Is there a bond in the 6hφ state of an electron and the charges 1.2 and 1?

An electron in ℝ³ has H = −½Δ − 1.2/r_A − 1/r_B in atomic units, with A and B fixed R apart. In ξ = (r_A+r_B)/R and η = (r_B−r_A)/R, the level that becomes 6h in the united atom, 6hφ, has axial angular momentum m = 3, no node in ξ and 2 nodes in η. With its energy E(R), does W = E + 1.2/R have a well, or dip under its limit at infinite R?

Bounds are rounded outwards (lower ones down, upper ones up), with the well's depth rounded down and distances after "good to" up. The percentage comes from the printed numbers.

4fφ, 5gφ and 6hφ never cross, so at large R they end at −9/200 (n = 4 on A), −1/32 (n = 4 on B) and −18/625 (n = 5 on A), 6hφ with parabolic numbers n₁ = 0, n₂ = 1. There W ≈ −0.02880 + 1/(5R) − 25/(4R²) + 625/(4R³) (uncertified), which repels at long range through the charges 1 and 0.2 of the fragments.

With E = −2p²/R², 2r_Ar_B(H−E) is the sum of X = −∂(ξ²−1)∂ + 9/(ξ²−1) + p²(ξ²−1) − 2.2Rξ on ξ > 1 and Y = −∂(1−η²)∂ + 9/(1−η²) + p²(1−η²) − 0.2Rη on |η| < 1. X's lowest eigenvalue α and Y's third β grow with p and cancel at the level, so 6hφ lies above a trial energy exactly when α + β > 0 there. On Laguerre and Legendre series, X and Y are diagonal plus a sum of squares. Dropping the squares beyond a cut gives exact floors under α and β, and zeroing the coefficients beyond it gives ceilings.
An uncertified scan of the curve suggests three distances, and their energies the trial value W = −0.026947, where p² = 0.6R + 0.0134735R²:
R = 50, p² ≈ 63.684: α ≥ −72.08 and β ≥ 72.15, so α + β ≥ 0.07.
R = 55, p² ≈ 73.757: α ≤ −78.841 and β ≤ 78.836, so α + β ≤ −0.005.
R = 60, p² ≈ 84.505: α ≥ −85.547 and β ≥ 85.553, so α + β ≥ 0.006.
So W is under −0.026947 at 55 but above it at 50 and 60, and has a minimum between. Shorter cuts at N Laguerre and L Legendre terms show how many that takes:
N | L | W(50) ≥ | W(55) ≤ | W(60) ≥ | well? | time
2 | 4 | −0.0602284 | −0.0235846 | −0.0748795 | undecided | 9 ms
2 | 6 | −0.0331155 | −0.0261105 | −0.0341298 | undecided | 9 ms
2 | 8 | −0.0283013 | −0.0268150 | −0.0305783 | undecided | 9 ms
3 | 10 | −0.0269248 | −0.0269465 | −0.0270525 | undecided | 10 ms
3 | 12 | −0.0269115 | −0.0269487 | −0.0269514 | undecided | 10 ms
4 | 14 | −0.0269047 | −0.0269498 | −0.0269440 | yes | 10 ms

Closer triples narrow it. W(55) is at least 1.0×10⁻⁶ under W(54) and 5.7×10⁻⁷ under W(56). W(55) is at least 5.6×10⁻⁸ under W(54.8) and 9.9×10⁻⁹ under W(55.2). So a minimum lies within 0.2 of 55, where W ≤ −0.02694984.

Here are more enclosures along 6hφ. The kinetic energy T, and W's slope, which the virial theorem gives as −(W+T)/R from unrounded values, are uncertified.
R | E | W + 18/625 | T | slope
33 | [−0.05947, −0.05946] | [0.00569, 0.00571] | 0.0426 | −0.00059
44 | [−0.053800, −0.053799] | [0.002272, 0.002274] | 0.0317 | −0.00012
55 | [−0.0487681, −0.0487680] | [0.0018500, 0.0018502] | 0.0270 | −1.1×10⁻⁷
60.5 | [−0.0467786, −0.0467785] | [0.0018561, 0.0018563] | 0.0269 | −2.8×10⁻⁸
69 | [−0.0443716, −0.0443715] | [0.0018197, 0.0018199] | 0.0275 | −8.0×10⁻⁶
88 | [−0.040821, −0.040820] | [0.001615, 0.001617] | 0.0282 | −1.1×10⁻⁵
140 | [−0.036216, −0.036215] | [0.001155, 0.001157] | 0.0286 | −6.5×10⁻⁶

To cover the gaps between these points, note that the product RE falls as R grows, with slope −T. So a floor under E at R keeps W ≥ −0.026955 inwards as far as (RE + 1.2)/(−0.026955):
E(60.5) ≥ −0.046779 gives RW ≥ −1.6301295, good to 60.476.
E(60.476) ≥ −0.046787 gives RW ≥ −1.629490612, good to 60.453.
E(60.453) ≥ −0.046794 gives RW ≥ −1.628837682, good to 60.429.
E(60.429) ≥ −0.046802 gives RW ≥ −1.628198058, good to 60.405.
E(60.405) ≥ −0.04681 gives RW ≥ −1.62755805, good to 60.381.
E(60.381) ≥ −0.046818 gives RW ≥ −1.626917658, good to 60.357.
E(60.357) ≥ −0.046826 gives RW ≥ −1.626276882, good to 60.334.
E(60.334) ≥ −0.046834 gives RW ≥ −1.625682556, good to 60.311.
E(60.311) ≥ −0.046841 gives RW ≥ −1.625027551, good to 60.287.
E(60.287) ≥ −0.046849 gives RW ≥ −1.624385663, good to 60.263.
In all, 633 steps reach 0, the shortest 0.010 long at R = 55.6.

So the least W for R ≤ 60.5 is in [−0.026955, −0.02694984], a gap of 86% of the depth 6.00×10⁻⁶ that comes next. Leaving the well outwards costs at least 6.00×10⁻⁶ hartree, as W(60.5) ≥ −0.02694384. Its bottom is at least 0.0018 above −18/625, so this well is only metastable.